Bose–Hubbard model on the maple-leaf lattice at fixed chemical potential: moment bootstrap

Each site of the infinite maple-leaf lattice (the 3.3.3.3.6 tiling, whose bonds form disjoint hexagons, disjoint triangles and dimers) holds any number of bosons, n = b†b. A site has 2 hexagon bonds, 2 triangle bonds and 1 dimer bond.
H = −Σ_hexagon (b_i†b_j + h.c.) − Σ_triangle (b_i†b_j + h.c.) − 2 Σ_dimer (b_i†b_j + h.c.) + 20 Σ n_i(n_i − 1) − 40 Σ n_i.
Bound e, the lowest energy per site over all particle numbers.

Bounds and proved ranges are rounded outwards (lower ends down, upper ends up). Gaps come from the rounded bounds.

For a first lower bound, dropping (b_i − b_j)†(b_i − b_j) ≥ 0 from every bond leaves 20n(n − 1) − 46n on each site. For n = 0, 1, 2, … this convex function starts 0, −46, −52, −18, 56, so e ≥ −52.

Trial states give the upper bounds −44.01 from a mean-field product with ⟨n⟩ = 1.56 and |⟨b⟩| = 0.92; −44.19 from a product of clusters of 4 sites.

The bootstrap works with the moments of a large periodic lattice's ground state, which stays a ground state when averaged over the space group, complex conjugation and the global phase. Let 1 be a neighbour of site 0 across a hexagon bond, 2 be a neighbour across a triangle bond and 3 be a neighbour across a dimer bond, and average over the choices. Then
e = −40⟨n⟩ + 20⟨b†²b²⟩ − 2⟨b₀†b₁⟩ − 2⟨b₀†b₂⟩ − 2⟨b₀†b₃⟩.
Minimizing this under constraints that the ground state obeys gives a lower bound. For any operators O, the matrix ⟨O†O′⟩ is positive (positivity), and ⟨[H, O]⟩ = 0 (stationarity). As no O can lower the energy, the matrix G(O, O′) = ½⟨O†[H, O′] + O′†[H, O]⟩ is positive too (stability). For example,
G(b, b) = 40⟨n⟩ − 40⟨b†²b²⟩ + 2⟨b₀†b₁⟩ + 2⟨b₀†b₂⟩ + 2⟨b₀†b₃⟩
G(b†, b†) = −40 + 40⟨n⟩ + 40⟨b†²b²⟩ − 2⟨b₀†b₁⟩ − 2⟨b₀†b₂⟩ − 2⟨b₀†b₃⟩
G(n, n) = 2⟨b₀†b₁⟩ + 2⟨b₀†b₂⟩ + 2⟨b₀†b₃⟩
G(b², b²) = 40⟨b†²b²⟩ − 80⟨b†³b³⟩ + 4⟨b₀†²b₀b₁⟩ + 4⟨b₀†²b₀b₂⟩ + 4⟨b₀†²b₀b₃⟩
G(b†b², b†b²) = −80⟨b†³b³⟩ − 40⟨b†⁴b⁴⟩ + 4⟨b₀†²b₀b₁⟩ + 4⟨b₀†²b₀b₂⟩ + 4⟨b₀†²b₀b₃⟩ + 2⟨b₀†³b₀²b₁⟩ + 2⟨b₀†³b₀²b₂⟩ + 2⟨b₀†³b₀²b₃⟩
G(b†², b†²) = −80 + 320⟨n⟩ + 440⟨b†²b²⟩ + 80⟨b†³b³⟩ − 8⟨b₀†b₁⟩ − 8⟨b₀†b₂⟩ − 8⟨b₀†b₃⟩ − 4⟨b₀†²b₀b₁⟩ − 4⟨b₀†²b₀b₂⟩ − 4⟨b₀†²b₀b₃⟩
G(b, b†b²) = −40⟨b†³b³⟩ + 2⟨b₀†²b₀b₁⟩ + 2⟨b₀†²b₀b₂⟩ + 2⟨b₀†²b₀b₃⟩

The first rung is positivity for the operators 1, b₀², b₀³, and b, b† and n on site 0 and its 5 neighbours. Later rungs add stationarity and stability, which grow with the moments in use, and these groups of operators with their adjoints (not counting any that the first rung has):
hops (10 operators): b_i†b_j, n_j on bonds at site 0
far (48 operators): b within three steps
cubics (52 operators): b_i, n_i b_i, n_i b_j, b_i†b_j² on the hops' bonds
pairs (21 operators): b_i², b_i b_j there
quartics (31 operators): b_i†²b_i², b_i†²b_i b_j, n_i n_j there
integers: ⟨O†(n₀ − m)(n₀ − m − 1)O′⟩ is positive, for m = 0…3 and O of degree 2 or less
Each dual certificate is checked in interval arithmetic. Its residual is controlled by a priori bounds ⟨b†ᵏbᵏ⟩ ≤ 2.2, 2.5, 1.8, 0.52, … for k = 1, 2, …, which follow from G(bᵏ, bᵏ) ≥ 0.

Each row keeps the earlier constraints. Where there was a choice, the first column shows the gap that each candidate would leave, and the best was taken. Gaps to −44.19 are relative to the size of the best trial state's hopping energy, which is 5.26.
gap if added | added | moments | largest matrix | e ≥ | gap | seconds (other candidates excluded)
– | first rung | 19 | 7 | −54.46 | 195% | 0.04
– | stationarity and stability | 42 | 7 | −54.46 | 195% | 0.05
hops 64%, far 195%, cubics 82%, pairs 195%, quartics 85%, integers 148% | hops | 113 | 17 | −47.58 | 64% | 0.08
far 64%, cubics 51%, pairs 56%, quartics 21%, integers 55%* | quartics | 843 | 48 | −45.29 | 21% | 2
far 21%, cubics 21%, pairs 21%, integers 17% | integers | 843 | 48 | −45.11 | 17% | 2
far 17%, cubics 17%, pairs 17% | cubics | 2227 | 48 | −45.07 | 17% | 16
far 14%, pairs 17% | far | 4377 | 56 | −44.91 | 14% | 72
– | pairs | 4377 | 56 | −44.91 | 14% | 110
The last rung has 578 stationarity equations. Its gap is 44% without stability, 22%* without quartics, 20% without hops, 18% without integers, 17% without cubics, 17% without far and still 14% without stationarity or without pairs. An asterisk means that the solver stalled short of the optimum, and the entry is the best that was certified with those constraints or some of them.

Some optimal moments of the first and last rungs follow. They are uncertified, and quantities at an optimum use their unrounded values. Extremizing a moment on the last rung, with the energy held below the best trial state's, proves a range for it. A dash marks a first-rung moment that isn't in e, or a range that wasn't calculated.
moment | first rung | last rung | proved range
⟨n⟩ | 1.65 | 1.60 | 1.37 to 1.79
⟨b†²b²⟩ | 1.07 | 1.24 | 0.76 to 1.64
⟨b₀†b₁⟩ | 1.65 | 0.93 | 0.54 to 1.08
⟨b₀†b₂⟩ | 1.650 | 0.945 | –
⟨b₀†b₃⟩ | 1.650 | 1.018 | –
⟨n₀n₁⟩ | – | 2.507 | –
⟨b†³b³⟩ | – | 0.122 | –
At the last optimum, G(b, b†b²)² ≤ G(b, b) G(b†b², b†b²) reads 1.80² ≤ 20.1 × 3.60. The density is strictly between 1 and 2, which excludes a Mott insulator of integer filling. In all, −44.91 ≤ e ≤ −44.19. Fitted to the last rung's moments, the operator A ≈ b₀ + 2.57n₀b₀ − 0.96 Σ_hexagon b_j − 1.04 Σ_triangle b_j − 1.77 Σ_dimer b_j + 0.43n₀ Σ_hexagon b_j + 0.5n₀ Σ_triangle b_j + 0.75n₀ Σ_dimer b_j − 0.4 Σ_hexagon n_j b_j − 0.31 Σ_triangle n_j b_j − 0.43 Σ_dimer n_j b_j has ⟨A†A⟩ = 0.079 before rounding, against 1.6 for its first term alone, so its square is a nearly tight constraint.

With stationarity, stability, hops, quartics and integers added, at other chemical potentials:
coefficient of Σ n | e ≥ | trial state's e | ⟨n⟩
−20 | −20.62 | −20.38 | 0.973 to 1.045
−30 | −31.13 | −30.57 | 0.99 to 1.41
−50 | −62.96 | −61.60 | 1.65 to 2.08
−60 | −82.71 | −81.31 | 1.85 to 2.29